# Aronszajn's intermediate Hamiltonians, which keep a few squares of a positive perturbation: 4 electrons in 4 orbitals of triplet meta-xylylene with its C5–C6–C7–H14 dihedral at 150°

Triplet meta-xylylene (C₈H₈, SMILES [CH2]c1cccc([CH2])c1, with its heavy atoms numbered from the left), turned about its C6–C7 bond so that the dihedral C5–C6–C7–H14 is 150° (from 180°). Bond lengths in Å: C5–C6 1.43; C6–C8 1.41. We keep 4 electrons in 4 localized ROHF/6-31G orbitals of the triplet, and freeze the other 52. Filled in the mean field: 1 = π(C5–C6–C8). Half filled: 2 = p(C7), 3 = p(C1). Empty: 4 = π*(C5–C6–C8). The exchange integrals (pq|pq) listed below are rounded up, to keep the repulsion positive.

H = Σ h_pq E_pq + ½ Σ (pq|rs) (E_pq E_rs − δ_qr E_ps), where E_pq = a†_p↑ a_q↑ + a†_p↓ a_q↓. It is defined by these rounded integrals, in millihartree, with h_pq = h_qp and (pq|rs) = (qp|rs) = (rs|pq). Any others are zero.
h11 = −1226, h22 = −984, h33 = −782, h44 = −822, h12 = −48, h13 = 19, h14 = 103, h23 = −14, h24 = 17, h34 = 6
(11|11) = 377, (11|22) = 283, (11|33) = 177, (11|44) = 396, (22|22) = 454, (22|33) = 135, (22|44) = 297, (33|33) = 424, (33|44) = 180, (44|44) = 438
(12|12) = 39, (13|13) = 14, (14|14) = 90, (23|23) = 5, (24|24) = 39, (34|34) = 13
(11|12) = −6, (11|13) = −4, (11|14) = −71, (11|23) = 3, (11|24) = −8, (11|34) = −3, (22|12) = 76, (22|13) = 1, (22|14) = −22, (22|23) = 7, (22|24) = 76, (22|34) = 1, (33|12) = −22, (33|13) = −16, (33|14) = 13, (33|23) = 8, (33|24) = −21, (33|34) = −17, (44|12) = −4, (44|13) = −4, (44|14) = −86, (44|23) = 4, (44|24) = −7, (44|34) = −3
(12|13) = 1, (12|14) = −13, (12|23) = 3, (12|24) = 35, (12|34) = 1, (13|14) = −1, (13|23) = −7, (13|24) = 1, (13|34) = 12, (14|23) = −1, (14|24) = −11, (14|34) = −1, (23|24) = 2, (23|34) = −7, (24|34) = 1

Proved bounds are rounded outwards, and the gaps between them come from the printed numbers. Means, estimates and other approximate numbers below are rounded one at a time, so a list of them can miss its exact total in the last digit, and one that shows as zero may just be small.

Let E be the lowest energy of 4 electrons in a triplet. The plan is to write H = B + V, where B's spectrum is known and V is positive, and then to keep just enough of V. We use the whole space to decide what to keep. But the proof needs V's action on only a few states, so it also works when there are infinitely many, provided that B has only finitely many levels, and no continuum, below E. Write n1 = E_11, T12 = E_12 + E_21 and so on.

## A trial state

H is small enough to diagonalize numerically, so we use the ground state and its energy to choose a short trial state, allowing up to nine configurations and 30 determinants in all. For an upper bound, mix these configurations, where |2↑↑0⟩ means a†_1↑ a†_1↓ a†_2↑ a†_3↑ acting on the vacuum, and so on:
φ1 = |2↑↑0⟩
φ2 = |0↑↑2⟩
φ3 = |↑↑↑↓⟩ − 2|↑↓↑↑⟩ + |↓↑↑↑⟩
φ4 = |↑2↑0⟩
φ5 = |20↑↑⟩
φ6 = |02↑↑⟩
φ7 = |↑0↑2⟩
The determinant |2↑↑0⟩ has the energy −2·1226 − 984 − 782 + 377 + 2·283 + 2·177 + 135 − 39 − 14 − 5 = −2844. By the Slater–Condon rules, the lower triangle of ⟨φi|H + 2844|φj⟩ is
φ1: 0
φ2: 90, 904
φ3: 117, −117, 2537
φ4: 0, 11, −245, 277
φ5: 0, −13, 233, 35, 374
φ6: −13, 65, −53, −25, 39, 713
φ7: 11, −60, 50, 39, −41, 35, 842
Take ψ = 200 φ1 − 21 φ2 − 11 φ3 − 8 φ4 + 6 φ5 + 4 φ6 − 3 φ7. Then ⟨ψ|H + 2844|ψ⟩ = −677835 and ⟨ψ|ψ⟩ = 41292, so E ≤ −2844 − 677835/41292 ≤ −2860.4.

## Choosing the solvable part

Taking V to be the whole repulsion would leave a lowest energy of about −4299, which is far too low. So put only the repulsion of the density's fluctuation into V. That is ½ Σ (pq|rs) δE_pq δE_rs, with each δE measured from its mean in φ1, and an exact Cholesky factorization shows that it is a sum of squares. What it leaves of H is
−2248 − 272 n1 − 97.5 n2 − 97 n3 + 157 n4 − 32 T12 + 5 T13 + 7 T14 − 1.5 T23 + 31.5 T24 − 6.5 T34
Squaring a_p ± a_q and its adjoint bounds each ±T_pq by n_p + n_q, by 4 − n_p − n_q, and so by 2. Use the first if φ1 has fewer than two electrons in p and q, the second if it has more, and otherwise 2. Putting those squares into V too leaves
B = −2413 − 235 n1 − 97 n2 − 98.5 n3 + 119 n4

From here on, measure energies from −2844, so that the upper bound from ψ is −16.4. With the occupations written in a row, the lowest of B's 15 triplet levels are
−234.5 for 2110, −98 for 1120, −96.5 for 1210, −18.5 for 2011, −17 for 2101, 118 for 1021, 119.5 for 1111 (three states), 121 for 1201
Each square that we keep will have rank one, so adding it to B can lift only one level past a given energy. So a tight bound needs a square for each level of B below E. If no level lies between E and the energy of ψ, that is five squares.

## Keeping one square

Since V = H − B is positive, the Cauchy–Schwarz inequality gives V ≥ V|ψ⟩⟨ψ|V/⟨ψ|V|ψ⟩. More generally, for several states u,
V ≥ Σ V|u_j⟩ (S⁻¹)_jk ⟨u_k|V, with S_jk = ⟨u_j|V|u_k⟩,
because the difference is (1 − R)† V (1 − R), for R = Σ |u_j⟩ (S⁻¹)_jk ⟨u_k|V. Call B plus the right-hand side H′. It acts on each u just as H does, so it is best to start with a good trial state.
For the normalized ψ, V has a mean of about 204, and Vψ has a length of about 222, with 93% of its weight on 2110 and 5.4% on 0112, leaving out any smaller parts.

The lowest levels of H′ are now about −98.0, −96.6 and −18.6. In its lowest state, the part of V that has been left out has a mean of about 441.0.

## The second square

Let w be the lowest state of H′, normalized, and V′ the part of V that is left out. Adding a state χ to the u raises the energy of w by ⟨χ|V′|w⟩²/⟨χ|V′|χ⟩, but the lowest level can't rise past the present second one. For each new square, we evaluate that formula for every configuration of up to six determinants that the u don't already span. The leading candidates are those in the top three, either by that formula or by their weight in w. Here are the leading candidates out of 15 configurations, with computed values.

|2↑↑0⟩: weight 0.000 in w, raises its energy by 0.1, new lowest level −98.0
|↑2↑0⟩: weight 0.000 in w, raises its energy by 0.2, new lowest level −98.0
|↑↑20⟩: weight 1.000 in w, raises its energy by 441.0, new lowest level −96.6
2|↑↑↓↑⟩ − |↑↓↑↑⟩ − |↓↑↑↑⟩: weight 0.000 in w, raises its energy by 0.6, new lowest level −97.9
|0↑2↑⟩: weight 0.000 in w, raises its energy by 7.0, new lowest level −96.6

Take χ1 = |↑↑20⟩. For the normalized χ1, V has a mean of about 441, and Vχ1 has a length of about 446, with 98% of its weight on 1120 and 1.8% on 0121, leaving out any smaller parts.

The lowest levels of H′ are now about −96.6, −18.6 and −17.9. In its lowest state, the part of V that has been left out has a mean of about 373.4.

## The third square

|2↑↑0⟩: weight 0.001 in w, raises its energy by 1.0, new lowest level −96.0
|↑2↑0⟩: weight 0.999 in w, raises its energy by 373.4, new lowest level −19.5
|↑↓↑↑⟩ − |↓↑↑↑⟩: weight 0.000 in w, raises its energy by 14.0, new lowest level −91.9
3|↑↑↑↓⟩ − |↑↑↓↑⟩ − |↑↓↑↑⟩ − |↓↑↑↑⟩: weight 0.000 in w, raises its energy by 14.9, new lowest level −91.3
|0↑↑2⟩: weight 0.000 in w, raises its energy by 0.4, new lowest level −96.4

Take χ2 = |↑2↑0⟩. For the normalized χ2, V has a mean of about 374, and Vχ2 has a length of about 393, with 90% of its weight on 1210 and 7.4% on 1111, leaving out any smaller parts.

The lowest levels of H′ are now about −19.5, −18.0 and −16.9. In its lowest state, the part of V that has been left out has a mean of about 370.0.

## The fourth square

|2↑↑0⟩: weight 0.037 in w, raises its energy by 0.2, new lowest level −19.4
|2↑0↑⟩: weight 0.002 in w, raises its energy by 1.5, new lowest level −19.5
|20↑↑⟩: weight 0.947 in w, raises its energy by 368.9, new lowest level −18.0
|↑↓↑↑⟩ − |↓↑↑↑⟩: weight 0.000 in w, raises its energy by 32.0, new lowest level −18.1
|↑0↑2⟩: weight 0.000 in w, raises its energy by 3.7, new lowest level −18.2

Take χ3 = |20↑↑⟩. For the normalized χ3, V has a mean of about 393, and Vχ3 has a length of about 411, with 91% of its weight on 2011 and 6.2% on 1111, leaving out any smaller parts.

The lowest levels of H′ are now about −18.0, −16.9 and 79.3. In its lowest state, the part of V that has been left out has a mean of about 79.7.
The lowest level is now within about 12% of the upper bound, which is our rule for stopping.

## Proving the bound

Completing squares in two different orders shows that the number of levels of H′ below L is the number of levels of B below L, less the number of negative eigenvalues of the Weinstein–Aronszajn matrix
W_jk = S_jk + ⟨u_j|V (B − L)⁻¹ V|u_k⟩.
Take L = −18.1, which has four levels of B below it. With the states as written, and not normalized, the lower triangle of W is about
ψ: −15288
χ1: −1823, −1847
χ2: −5634, 118, −4378
χ3: −60377, 923, −34539, −384644
Gaussian elimination in exact arithmetic, on the unrounded matrix, gives pivots of about −15288, −1629, −1919 and −69361, of which four are negative. So H′ has no level below L, and E ≥ −2844 − 18.1 = −2862.1.

## Result

So −2862.1 ≤ E ≤ −2860.4 is proved for this Hamiltonian. The window is 1.7 millihartree wide, against the 16.4 by which the upper bound lies below the mean-field determinant. Diagonalizing in floating point gives E ≈ −2861.0, which isn't part of the proof.

# The same method for 4 electrons in 4 orbitals of triplet meta-xylylene with its C5–C6–C7–H14 dihedral at 120°

Triplet meta-xylylene (C₈H₈, SMILES [CH2]c1cccc([CH2])c1, with its heavy atoms numbered from the left), turned about its C6–C7 bond so that the dihedral C5–C6–C7–H14 is 120° (from 180°). Bond lengths in Å: C5–C6 1.43; C6–C8 1.41. We keep 4 electrons in 4 localized ROHF/6-31G orbitals of the triplet, and freeze the other 52. Filled in the mean field: 1 = π(C5–C6–C8). Half filled: 2 = p(C7), 3 = p(C1). Empty: 4 = π*(C5–C6–C8). The exchange integrals (pq|pq) listed below are rounded up, to keep the repulsion positive.

H = Σ h_pq E_pq + ½ Σ (pq|rs) (E_pq E_rs − δ_qr E_ps), where E_pq = a†_p↑ a_q↑ + a†_p↓ a_q↓. It is defined by these rounded integrals, in millihartree, with h_pq = h_qp and (pq|rs) = (qp|rs) = (rs|pq). Any others are zero.
h11 = −1207, h22 = −996, h33 = −782, h44 = −833, h12 = −31, h13 = 21, h14 = 101, h23 = −7, h24 = 15, h34 = 7
(11|11) = 380, (11|22) = 264, (11|33) = 179, (11|44) = 400, (22|22) = 516, (22|33) = 126, (22|44) = 280, (33|33) = 432, (33|44) = 181, (44|44) = 442
(12|12) = 15, (13|13) = 14, (14|14) = 95, (23|23) = 2, (24|24) = 15, (34|34) = 13
(11|12) = −9, (11|13) = −4, (11|14) = −64, (11|23) = 1, (11|24) = −9, (11|34) = −3, (22|12) = 52, (22|13) = −1, (22|14) = −41, (22|23) = 4, (22|24) = 52, (22|34) = −1, (33|12) = −13, (33|13) = −16, (33|14) = 17, (33|23) = 5, (33|24) = −12, (33|34) = −17, (44|12) = −7, (44|13) = −4, (44|14) = −80, (44|23) = 2, (44|24) = −9, (44|34) = −4
(12|14) = −12, (12|23) = 1, (12|24) = 12, (13|14) = −1, (13|23) = −4, (13|34) = 13, (14|23) = −1, (14|24) = −10, (14|34) = −1, (23|24) = 1, (23|34) = −4

Let E be the lowest energy of 4 electrons in a triplet.

## A trial state

H is small enough to diagonalize numerically, so we use the ground state and its energy to choose a short trial state, allowing up to nine configurations and 30 determinants in all. For an upper bound, mix these configurations, where |2↑↑0⟩ means a†_1↑ a†_1↓ a†_2↑ a†_3↑ acting on the vacuum, and so on:
φ1 = |2↑↑0⟩
φ2 = |0↑↑2⟩
φ3 = |↑↑↑↓⟩ − |↑↑↓↑⟩ − |↑↓↑↑⟩ + |↓↑↑↑⟩
φ4 = |02↑↑⟩
φ5 = |↑0↑2⟩
The determinant |2↑↑0⟩ has the energy −2·1207 − 996 − 782 + 380 + 2·264 + 2·179 + 126 − 15 − 14 − 2 = −2831. By the Slater–Condon rules, the lower triangle of ⟨φi|H + 2831|φj⟩ is
φ1: 0
φ2: 95, 847
φ3: 50, −50, 1384
φ4: −12, 46, −22, 703
φ5: 10, −44, 22, 12, 837
Take ψ = 50 φ1 − 6 φ2 − 2 φ3 + φ4 − φ5. Then ⟨ψ|H + 2831|ψ⟩ = −33760 and ⟨ψ|ψ⟩ = 2554, so E ≤ −2831 − 33760/2554 ≤ −2844.2.

## Choosing the solvable part

Taking V to be the whole repulsion would leave a lowest energy of about −4279, which is far too low. So put only the repulsion of the density's fluctuation into V. That is ½ Σ (pq|rs) δE_pq δE_rs, with each δE measured from its mean in φ1, and an exact Cholesky factorization shows that it is a sum of squares. What it leaves of H is
−2246 − 256 n1 − 100 n2 − 96.5 n3 + 145.5 n4 − 24.5 T12 + 6 T13 + 8.5 T14 − 0.5 T23 + 23.5 T24 − 6.5 T34
Squaring a_p ± a_q and its adjoint bounds each ±T_pq by n_p + n_q, by 4 − n_p − n_q, and so by 2. Use the first if φ1 has fewer than two electrons in p and q, the second if it has more, and otherwise 2. Putting those squares into V too leaves
B = −2386 − 225.5 n1 − 99 n2 − 97 n3 + 115.5 n4

From here on, measure energies from −2831, so that the upper bound from ψ is −13.2. With the occupations written in a row, the lowest of B's 15 triplet levels are
−202 for 2110, −75.5 for 1210, −73.5 for 1120, 10.5 for 2101, 12.5 for 2011, 137 for 1201
Each square that we keep will have rank one, so adding it to B can lift only one level past a given energy. So a tight bound needs a square for each level of B below E. If no level lies between E and the energy of ψ, that is three squares.

## Keeping one square

For the normalized ψ, V has a mean of about 177, and Vψ has a length of about 195, with 92% of its weight on 2110 and 7.8% on 0112, leaving out any smaller parts.

The lowest levels of H′ are now about −75.7, −73.5 and −13.6. In its lowest state, the part of V that has been left out has a mean of about 368.0.

## The second square

Here are the leading candidates out of 15 configurations, with computed values.

|2↑↑0⟩: weight 0.004 in w, raises its energy by 1.9, new lowest level −74.6
|↑2↑0⟩: weight 0.996 in w, raises its energy by 367.8, new lowest level −73.5
|↑↑20⟩: weight 0.000 in w, raises its energy by 0.1, new lowest level −75.7
|↑↓↑↑⟩ − |↓↑↑↑⟩: weight 0.000 in w, raises its energy by 11.6, new lowest level −73.5
3|↑↑↑↓⟩ − |↑↑↓↑⟩ − |↑↓↑↑⟩ − |↓↑↑↑⟩: weight 0.000 in w, raises its energy by 9.2, new lowest level −73.8

Take χ1 = |↑2↑0⟩. For the normalized χ1, V has a mean of about 370, and Vχ1 has a length of about 378, with 95% of its weight on 1210 and 4.3% on 1111, leaving out any smaller parts.

The lowest levels of H′ are now about −73.5, −13.9 and 10.5. In its lowest state, the part of V that has been left out has a mean of about 412.3.

## The third square

|2↑↑0⟩: weight 0.000 in w, raises its energy by 0.3, new lowest level −73.3
|↑↑20⟩: weight 1.000 in w, raises its energy by 412.3, new lowest level −13.9
3|↑↑↑↓⟩ − |↑↑↓↑⟩ − |↑↓↑↑⟩ − |↓↑↑↑⟩: weight 0.000 in w, raises its energy by 0.9, new lowest level −73.2
|0↑2↑⟩: weight 0.000 in w, raises its energy by 10.2, new lowest level −69.3
|0↑↑2⟩: weight 0.000 in w, raises its energy by 0.0, new lowest level −73.5

Take χ2 = |↑↑20⟩. For the normalized χ2, V has a mean of about 413, and Vχ2 has a length of about 419, with 97% of its weight on 1120 and 2.7% on 0121, leaving out any smaller parts.

The lowest levels of H′ are now about −13.9, 10.4 and 12.9. In its lowest state, the part of V that has been left out has a mean of about 7.4.
The lowest level is now within about 12% of the upper bound, which is our rule for stopping.

## Proving the bound

Take L = −14, which has three levels of B below it. With the states as written, and not normalized, the lower triangle of W is about
ψ: −1129
χ1: −1232, −1804
χ2: −409, 39.5, −2420
Gaussian elimination in exact arithmetic, on the unrounded matrix, gives pivots of about −1129, −458 and −1757, of which three are negative. So H′ has no level below L, and E ≥ −2831 − 14 = −2845.

## Result

So −2845.0 ≤ E ≤ −2844.2 is proved for this Hamiltonian. The window is 0.8 millihartree wide, against the 13.2 by which the upper bound lies below the mean-field determinant. Diagonalizing in floating point gives E ≈ −2844.4, which isn't part of the proof.